Ising network of six spins with a mode that stretches one bond and shortens another

With Pauli matrices X, Y, Z, and no cut-off on the quanta, whose energy is the unit,
H = h + a†a + gV(a + a†), g = 0.5,
h = 0.5(X₁ + X₂ + X₃ + X₄ + X₅ + X₆) + Z₁Z₂ + Z₂Z₃ + Z₂Z₄ + Z₂Z₅ + Z₂Z₆ + Z₃Z₄ + Z₄Z₅,
V = Z₁Z₂ − Z₃Z₄.
Enclose the lowest energy E.

Bounds are rounded outwards (lower ones down, upper ones up). Gaps come from the printed numbers.

h has the lowest level −5.5623. With |A|² = A†A, dropping |a + gV|² leaves h − 0.25V² ≥ −5.784, where
V² = 2 − 2Z₁Z₂Z₃Z₄.
The bound ignores the commutators
C = [h, V] = −i(Y₁Z₂ + Z₁Y₂ − Y₃Z₄ − Z₃Y₄),
D = [V, C] = −2(X₁ + X₂ + X₃ + X₄),
C†C = 4 + 2(X₁X₂ + X₃X₄) − 2(Y₁Z₂Y₃Z₄ + Y₁Z₂Z₃Y₄ + Z₁Y₂Y₃Z₄ + Z₁Y₂Z₃Y₄).

Eigenstates have ⟨[H, Va]⟩ = ⟨(C − V)a − gV²⟩ = 0. Adding cg times this and its adjoint turns the square into |a + g(1 − c)V − gcC|², and leaves h − g²[(1 + c²)V² − c(1 − c)D + c²C†C]. Its lowest level, a lower bound on E for any c, is at least −5.707 at c = 0.1, −5.688 at 0.15, −5.682 at 0.2, −5.689 at 0.25 and −5.709 at 0.3 (near the best of eleven values tried, 10 ms in all). For c = 0.2 the operator is
h − 0.26V² + 0.04D − 0.01C†C = −0.56 + 0.42(X₁ + X₂ + X₃ + X₄) + 0.5(X₅ + X₆) − 0.02(X₁X₂ + X₃X₄) + Z₁Z₂ + Z₂Z₃ + Z₂Z₄ + Z₂Z₅ + Z₂Z₆ + Z₃Z₄ + Z₄Z₅ + 0.02(Y₁Z₂Y₃Z₄ + Y₁Z₂Z₃Y₄ + Z₁Y₂Y₃Z₄ + Z₁Y₂Z₃Y₄) + 0.52Z₁Z₂Z₃Z₄.

The adiabatic bound works with the coordinate q = (a + a†)/2 instead. The zero-point energy of an oscillator of frequency κ gives a†a ≥ (1 − κ²)q² − (1 − κ)/2, and what is left can be minimized at each q. The lowest level of h + qV is concave in q, so it lies above its chords, and its slope is at most 2 in size. At q = −1.2, −1, …, 1.2 it is at least −6.103, −5.878, −5.726, −5.635, −5.585, −5.563, −5.563, −5.583, −5.631, −5.72, −5.874, −6.106, −6.401. With κ = 0.6 the worst piece is −5.563 − 0.1q + 0.64q² − 0.2, at q ≈ 0.078, so E ≥ −5.767. A finer and wider grid gives −5.764 at κ = 0.6, and a coherent state at q = 0.05 gives E ≤ −5.562.

Ritz gives −5.611 with 1 quantum, −5.6228 with 2 and −5.62617 with 4. From below, E ≥ x if every 64×64 pivot Fₙ = h + n − x − (n + 1)g²VFₙ₊₁⁻¹V is positive, where a completed square shows Fₙ ≥ n/2 for large n. With that and Ritz at 16 quanta, E is in [−5.6262815, −5.6262814] (70 ms). Relative to the shift from h's level (≈ 0.0640) the gaps are 246% (square), 87% (commutator) and 215% (adiabatic).

uncertified means | h | V² | D | C†C
lowest level at c = 0 | −5.46 | 1.28 | 4.23 | 4.90
at c = 0.2 | −5.50 | 1.13 | 3.88 | 4.83
Ritz state, with ⟨a†a⟩ ≈ 0.049 | −5.48 | 0.92 | 3.43 | 5.09

As g varies, with the lower bounds on the left:
g | square | commutator (c) | adiabatic (κ) | E | coherent state
0.125 | −5.572 | −5.568 (0.2) | −5.574 (0.98) | [−5.566, −5.565] | −5.562
0.25 | −5.603 | −5.584 (0.2) | −5.604 (0.92) | [−5.575, −5.574] | −5.562
0.375 | −5.666 | −5.617 (0.2) | −5.664 (0.8) | [−5.592, −5.591] | −5.562
0.5 | −5.784 | −5.682 (0.2) | −5.764 (0.6) | [−5.627, −5.626] | −5.562
0.75 | −6.421 | −6.230 (0.15) | −6.531 (0.1) | [−6.103, −6.102] | −6.059
1 | −7.886 | −7.789 (0.1) | −8.212 (0.05) | [−7.734, −7.733] | −7.725